Bottom of the lowest band, from local energies, in a rhombohedral lattice with space group R32

A particle in the infinite continuum has H = −∇² + V, where

V = 0.3 C₁ − 0.2 C₂
C₁ = cos(x + z) + cos(y − z) + cos(x − y − z)
C₂ = [sin(2x − y) − sin(x − 2y) − sin(x + y)] cos 3z

The coordinates are the phases bᵢ·r of the conventional cell's reciprocal basis, so ∇² = ∂x² + ∂x∂y + ∂y² + 0.25∂z², with energies in units of ħ²b₁²/2m. Reciprocal vectors G = (h, j, l) have integer entries with j + l − h divisible by 3, and |G|² = h² + hj + j² + 0.25l². Bound the least energy E₀, which is measured from V's mean.

Bounds are rounded outwards (lower ones down, upper ones up). Percentages come from the printed numbers.

Term by term V ≥ −(0.3×3 + 0.2×3) = −1.5, and subdividing the cell proves V ≥ v = −0.901. To improve on E₀ ≥ −0.901, write H = (∇ + ∇S)†·(∇ + ∇S) + ε, with S real and periodic. Here ε = V + ∇²S − |∇S|² is the local energy of exp(−S). The first term is nonnegative and annihilates exp(−S), so min ε ≤ E₀ ≤ max ε (Barta).

Build S from C₁ and C₂. Each symmetrized wave C below has −∇²C = tC, so its coefficient in ∇Cᵢ·∇Cⱼ is that in CᵢCⱼ times (tᵢ + tⱼ − t)/2.

wave | t | size at most
C₁ | 1.25 | 3
C₂ | 5.25 | 3
C₃ = cos(x − 2z) + cos(y + 2z) + cos(x − y + 2z) | 2 | 3
C₄ = cos(2x − y) + cos(x − 2y) + cos(x + y) | 3 | 3
C₅ = cos(2x + 2z) + cos(2y − 2z) + cos(2x − 2y − 2z) | 5 | 3
C₆ = sin(3x − 2y + 2z) + sin(3x − y − 2z) − sin(2x − 3y + 2z) − sin(2x + y − 2z) − sin(x − 3y − 2z) − sin(x + 2y + 2z) | 8 | 6
C₇ = cos 3x + cos 3y + cos(3x − 3y) | 9 | 3
C₈ = cos 6z | 9 | 1
C₉ = sin(3x − 2y − 4z) + sin(3x − y + 4z) − sin(2x − 3y − 4z) − sin(2x + y + 4z) − sin(x − 3y + 4z) − sin(x + 2y − 4z) | 11 | 6
C₁₀ = cos(4x − 2y) + cos(2x − 4y) + cos(2x + 2y) | 12 | 3
C₁₁ = [cos(2x − y) + cos(x − 2y) + cos(x + y)] cos 6z | 12 | 3
C₁₂ = cos(3x + 6z) + cos(3y − 6z) + cos(3x − 3y − 6z) | 18 | 3
C₁₃ = cos(3x − 6z) + cos(3y + 6z) + cos(3x − 3y + 6z) | 18 | 3
C₁₄ = [cos(4x − 2y) + cos(2x − 4y) + cos(2x + 2y)] cos 6z | 21 | 3

C₁² = 3/2 + C₃ + C₄ + (1/2) C₅, so |∇C₁|² = 15/8 + (1/4) C₃ − (1/4) C₄ − (5/8) C₅
C₁C₂ = (1/4) C₆ + (1/4) C₉, so ∇C₁·∇C₂ = −(3/16) C₆ − (9/16) C₉
C₂² = 3/4 − (1/2) C₄ + (1/2) C₇ + (3/4) C₈ − (1/4) C₁₀ − (1/2) C₁₁ + (1/4) C₁₂ + (1/4) C₁₃ − (1/4) C₁₄, so |∇C₂|² = 63/16 − (15/8) C₄ + (3/8) C₇ + (9/16) C₈ + (3/16) C₁₀ + (3/8) C₁₁ − (15/16) C₁₂ − (15/16) C₁₃ + (21/16) C₁₄

For S = s₁C₁ + s₂C₂, ε has mean −1.875 s₁² − 3.9375 s₂², and its terms include C₁ times 0.3 − 1.25 s₁ and C₂ times −0.2 − 5.25 s₂.

The coefficients 0.24 and −4/105 would make ∇²S cancel V. Tuned for a term-by-term estimate, S = 0.24 C₁ − 0.038 C₂ gives
ε = −0.11368575 − 0.0005 C₂ − 0.0144 C₃ + 0.0171075 C₄ + 0.036 C₅ − 0.00342 C₆ − 0.0005415 C₇ − 0.00081225 C₈ − 0.01026 C₉ − 0.00027075 C₁₀ − 0.0005415 C₁₁ + 0.00135375 C₁₂ + 0.00135375 C₁₃ − 0.00189525 C₁₄.
The waves add up to at most 0.3048 in size, so E₀ ≥ −0.419.

Tuned for the true minimum, S = 0.2 C₁ − 0.033 C₂ gives
ε = −0.0792879375 + 0.05 C₁ − 0.02675 C₂ − 0.01 C₃ + 0.012041875 C₄ + 0.025 C₅ − 0.002475 C₆ − 0.000408375 C₇ − 0.0006125625 C₈ − 0.007425 C₉ − 0.0002041875 C₁₀ − 0.000408375 C₁₁ + 0.0010209375 C₁₂ + 0.0010209375 C₁₃ − 0.0014293125 C₁₄.
At (0, π/2, π), ε ≈ −0.187, and subdivision proves −0.211 ≤ ε ≤ 0.16 everywhere.

Since min ε is concave in S, it can be maximized numerically, and then proved by subdivision. The listed waves join S in order of their terms' sizes in the last ε above. The shortfall is measured from the upper end of −0.11070 ≤ E₀ ≤ −0.11069, which Ritz's method and a Schur complement give in 488 fully symmetric functions (the ground state is positive, so it has that symmetry).

waves in S | rounded coefficients of C₁, C₂ | E₀ ≥ | relative shortfall | time
C₁ and C₂ | 0.20, −0.034 | −0.2088 | 89% | 0.2 s
+ C₅, C₉ | 0.23, −0.037 | −0.1474 | 33% | 0.8 s
+ C₃, C₄, C₆ | 0.23, −0.037 | −0.1284 | 16% | 2.0 s
+ C₇, C₈, C₁₀, C₁₁, C₁₂, C₁₃, C₁₄ | 0.23, −0.037 | −0.1250 | 13% | 0.8 s
+ 14 more from the previous row's ε | 0.24, −0.038 | −0.1157 | 4.5% | 1.2 s

Add one wave to C₁ and C₂ and optimize again, for six of the twelve others. C₃ with a rounded coefficient of −0.011 gives E₀ ≥ −0.1907 (removing 18% of the shortfall), C₄ with 0.0069 gives −0.1893 (20%) and C₅ with 0.0064 gives −0.1740 (35%). C₆, C₉ and C₁₄ each remove little or nothing.

Second-order perturbation theory gives −0.3²×(3/2)/1.25 − 0.2²×(3/4)/5.25 ≈ −0.1137, which is provably too low, by about 2.7% of |E₀|.